Two coupled potential curves

(a) A particle on the line with two internal states has H = −d²/dx² + [[V₁, C], [C, V₂]] (ħ²/2m = 1), with V₁ = x² + 2x, V₂ = 4x² − 4x + 2 and C = 2x. Enclose its lowest energy E₀.
(b) As in (a), with V₁ = x² + 4x.

Bounds are rounded outwards (lower ones down, upper ones up). Gaps and percentages come from the rounded numbers as printed.

(a) Each channel obeys −d²/dx² ≥ W′ − W² with a W of its own. So with Uᵢ = Vᵢ + Wᵢ′ − Wᵢ², H ≥ E if U₁ > E and (U₁ − E)(U₂ − E) ≥ C² everywhere.

Take W₁ = W₂ = 2x/3 + 2/3, and E = −4/5. Then
  U₁ − E = 5x²/9 + 10x/9 + 46/45 = (5/9)(x + 1)² + 7/15
  U₂ − E = 32x²/9 − 44x/9 + 136/45
  (U₁ − E)(U₂ − E) − C² = 160x⁴/81 + 100x³/81 − 556x²/135 − 664x/405 + 6256/2025 = (160/81)(x² + 5x/16 − 11/10)² + (37/1080)(x − 152/37)² + 112/925
so E₀ ≥ −4/5 = −0.8.

Take W₁ = 5x/6 + 5/6 and W₂ = x/3, and E = −2/3. Then
  U₁ − E = 11x²/36 + 11x/18 + 29/36 = (11/36)(x + 1)² + 1/2
  U₂ − E = 35x²/9 − 4x + 3
  (U₁ − E)(U₂ − E) − C² = 385x⁴/324 + 187x³/162 − 194x²/81 − 25x/18 + 29/12 = (385/324)(x² + 17x/35 − 6/5)² + (667/3780)(x − 7/667)² + 12706/18009
so E₀ ≥ −2/3 > −0.667.

Upper bound. Put exp(−a(x − bᵢ)²/2) in channel i, with overlap exp(−a(b₁ − b₂)²/4). For a = 1, b₁ = −5/4 and b₂ = −5/4, the channels' energies are 1/2 + 1/2 − 15/16 = 1/16 and 1/2 + 2 + 53/4 = 63/4, and their coupling is −5/2. So E₀ ≤ 253/32 − √((251/32)² + 25/4) < −0.326.

So −0.667 ≤ E₀ ≤ −0.326, a gap of 33% of the height above the lower adiabatic curve's minimum (1.03). Numerically (uncertified) E₀ ≈ −0.3497. On the same scale the lower bounds −0.800 and −0.667 miss it by 44% and 31%, and the upper by 2.3%.

(b) Take W₁ = W₂ = 3x/4 + 3/2, and E = −23/6. Then
  U₁ − E = 7x²/16 + 7x/4 + 7/3 = (7/16)(x + 2)² + 7/12
  U₂ − E = 55x²/16 − 25x/4 + 13/3
  (U₁ − E)(U₂ − E) − C² = 385x⁴/256 + 105x³/32 − 241x²/48 − 7x + 91/9 = (385/256)(x² + 12x/11 − 7/3)² + (877/4224)(x + 1386/877)² + 946057/673536
so E₀ ≥ −23/6 > −3.834.

For a = 1, b₁ = −2 and b₂ = −9/5, the channels' energies are 1/2 + 1/2 − 4 = −3 and 1/2 + 2 + 554/25 = 1233/50, and their coupling is −19e^(−1/100)/5. So E₀ ≤ 1083/100 − √((1383/100)² + 361e^(−1/50)/25) < −3.502.

So −3.834 ≤ E₀ ≤ −3.502, a gap of 33% of the height above the lower adiabatic curve's minimum (1.02). Numerically (uncertified) E₀ ≈ −3.5133. On the same scale the lower bound misses it by 31%, and the upper by 1.1%.